A random-field ferromagnet on the simple cubic lattice, repeating every 27 sites

The infinite simple cubic lattice consists of the integer points (x, y, z), with metric R² = x² + y² + z². Spins σ = ±1 have H = −Σ J σσ′ − Σ η σ, with bonds on the pairs at R² = 1. The couplings have periods (3,0,0), (0,3,0) and (0,0,3). A cell's sites are a (0,0,0), b (1,0,0), c (2,0,0), d (0,1,0), e (1,1,0), f (2,1,0), g (0,2,0), h (1,2,0), i (2,2,0), j (0,0,1), k (1,0,1), l (2,0,1), m (0,1,1), n (1,1,1), o (2,1,1), p (0,2,1), q (1,2,1), r (2,2,1), s (0,0,2), t (1,0,2), u (2,0,2), v (0,1,2), w (1,1,2), x (2,1,2), y (0,2,2), z (1,2,2), A (2,2,2). Two letters name a bond, which may cross into the next cell. Unless listed, J = 1 and η = 0.

Sample 1: η = −1 on f; η = 1 on z; η = −2 on d; η = 2 on b, k; η = −3 on e, h, m, p, v, w; η = 3 on i; η = −4 on c, n; η = 4 on a; η = −5 on t, y; η = 5 on r, u; η = −6 on j, x; η = 6 on g, o.
Sample 2: η = 1 on y; η = −2 on s; η = −3 on f; η = 3 on a, w; η = −5 on o, p; η = 5 on j; η = −6 on m, q, z; η = 6 on l.
Sample 3: η = −2 on d, i; η = −3 on l, u, y; η = 3 on f, q; η = −4 on c, s, x; η = 4 on j, o; η = −5 on A; η = 5 on a, p, z; η = −6 on e; η = 6 on n, t.
Sample 4: η = −1 on y; η = 1 on e, j; η = −2 on t; η = 2 on i; η = 3 on l, v; η = 4 on m; η = −5 on f, w; η = 5 on k; η = −6 on d, g, h; η = 6 on c.

Bound each sample's ground-state energy per cell, E₀, over all configurations of the infinite lattice.

Per cell, E = −S + 2W, where S is the sum of the strengths |J| and |η|, and W is that sum over the broken (positive) terms. A path of bonds between opposite fields, written [a…b], must break a bond or an end's field. If such paths are weighted so that those through each term add to at most its strength, their total weight is at most W. Those tried here repeat no letter and have at most 6 terms.

Sample 1 has S = 166. Its shortest candidates have 3 terms ([ac], [ad], [aj], [bc], [be], [bh], [bt], [ci], [cu], [dg], [fi], [fo], [gh], [gp], [gy], [hi], [hz], [jk], [kn], [kt], [mo], [no], [ox], [pr], [tu], [tz], [ux], [wz], [yz]), and the best weights give W ≥ 22. Breaking ac, ad, aj, ci, cu, dg, gh, gp, gy, hi, mo, no, ox, pr, tu, ux, b, f, k, z in every cell (a single letter is a field) would pay for these, but gives [asj] no break. Allowing up to 4, 5 terms (168, 866 candidates) gives 31, 32.
The certificate puts weight 1 on [aj], [ac], [bt], [bh], [cu], [ci], [dg], [fi], [gp], [gy], [gh], [jk], [kt], [mo], [no], [ox], [pr], [tz], [tu], [ux], [asv], [abe], [clu], [dag], [efo], [gih], [iAx], [jlo], [pqr], [rAy], [tsu], [nklr]. So E₀ ≥ −166 + 2·32 = −102.
Setting σ = +1 only on g, i, o, r breaks ag, ci, dg, fi, fo, gh, gp, gy, hi, iA, lo, lr, mo, no, ox, pr, qr, rA, a, b, k, u, z, so W = 32 and E₀ = −102. The shortest paths proved 69% of W.

Sample 2 has S = 132. Its shortest candidates have 3 terms ([as], [jm], [jp], [js], [lo], [py], [sy], [wz], [yz]), and the best weights give W ≥ 7. Breaking as, jm, jp, js, lo, wz, y in every cell would pay for these, but gives [adm] no break. Allowing up to 4, 5 terms (52, 244 candidates) gives 14, 17.
The certificate puts weight 1 on [js], [jm], [jp], [lo], [wz], [yz], [adm], [agp], [fxw], [fcl], [jas], [lrp], [lkq], [mvw], [abef], [jktz], [luxo]. So E₀ ≥ −132 + 2·17 = −98.
Setting σ = +1 only on j, l breaks aj, cl, jk, jm, jp, js, kl, lo, lr, lu, a, w, y, so W = 17 and E₀ = −98. The shortest paths proved 41% of W.

Sample 3 has S = 158. Its shortest candidates have 3 terms ([ac], [ad], [as], [cf], [df], [ef], [en], [fi], [fx], [jl], [js], [lo], [ox], [py], [st], [tu], [yz], [zA]), and the best weights give W ≥ 16. Breaking ac, ad, as, en, jl, js, lo, ox, py, st, tu, yz, zA, f in every cell would pay for these, but gives [agy] no break. Allowing up to 4, 5 terms (120, 624 candidates) gives 30, 33.
The certificate puts weight 1 on [as], [ad], [ac], [cf], [en], [ef], [fx], [js], [lo], [ox], [py], [st], [tu], [yz], [zA], [dmn], [ewn], [ebt], [iro], [ifo], [jlu], [lrp], [lkt], [qrA], [twx], [agde], [abhe], [cigp], [cbkn], [jmvs], [qhgy], [xvwz], [zhiA]. So E₀ ≥ −158 + 2·33 = −92.
Setting σ = +1 only on a, j, k, m, n, o, p, q, t, z breaks ab, ac, ad, ag, as, bk, bt, dm, en, fo, gp, hq, hz, jl, js, kl, lo, mv, nw, or, ox, pr, py, qr, st, tu, tw, wz, yz, zA, f, so W = 33 and E₀ = −92. The shortest paths proved 48% of W.

Sample 4 has S = 137. Its shortest candidates have 3 terms ([cf], [de], [dm], [dv], [ef], [eh], [ew], [fi], [gi], [hi], [kt], [vw], [vy]), and the best weights give W ≥ 9. Breaking cf, dm, dv, kt, vw, vy, e, i in every cell would pay for these, but gives [cut] no break. Allowing up to 4, 5 terms (72, 382 candidates) gives 20, 25.
The certificate puts weight 1 on [cf], [dm], [dv], [ef], [fi], [gi], [vw], [cih], [cad], [cbh], [fol], [gyv], [gaj], [ktw], [mpy], [mnw], [clut], [cuxf], [gpjk], [hqrl], [hzqk], [hebk], [knew], [ljst], [moxw]. So E₀ ≥ −137 + 2·25 = −87.
Setting σ = +1 only on c, k, l breaks ac, bc, bk, cf, ci, cu, jk, jl, kn, kq, kt, lo, lr, lu, e, i, j, m, v, so W = 25 and E₀ = −87. The shortest paths proved 36% of W.

All this took 2 s.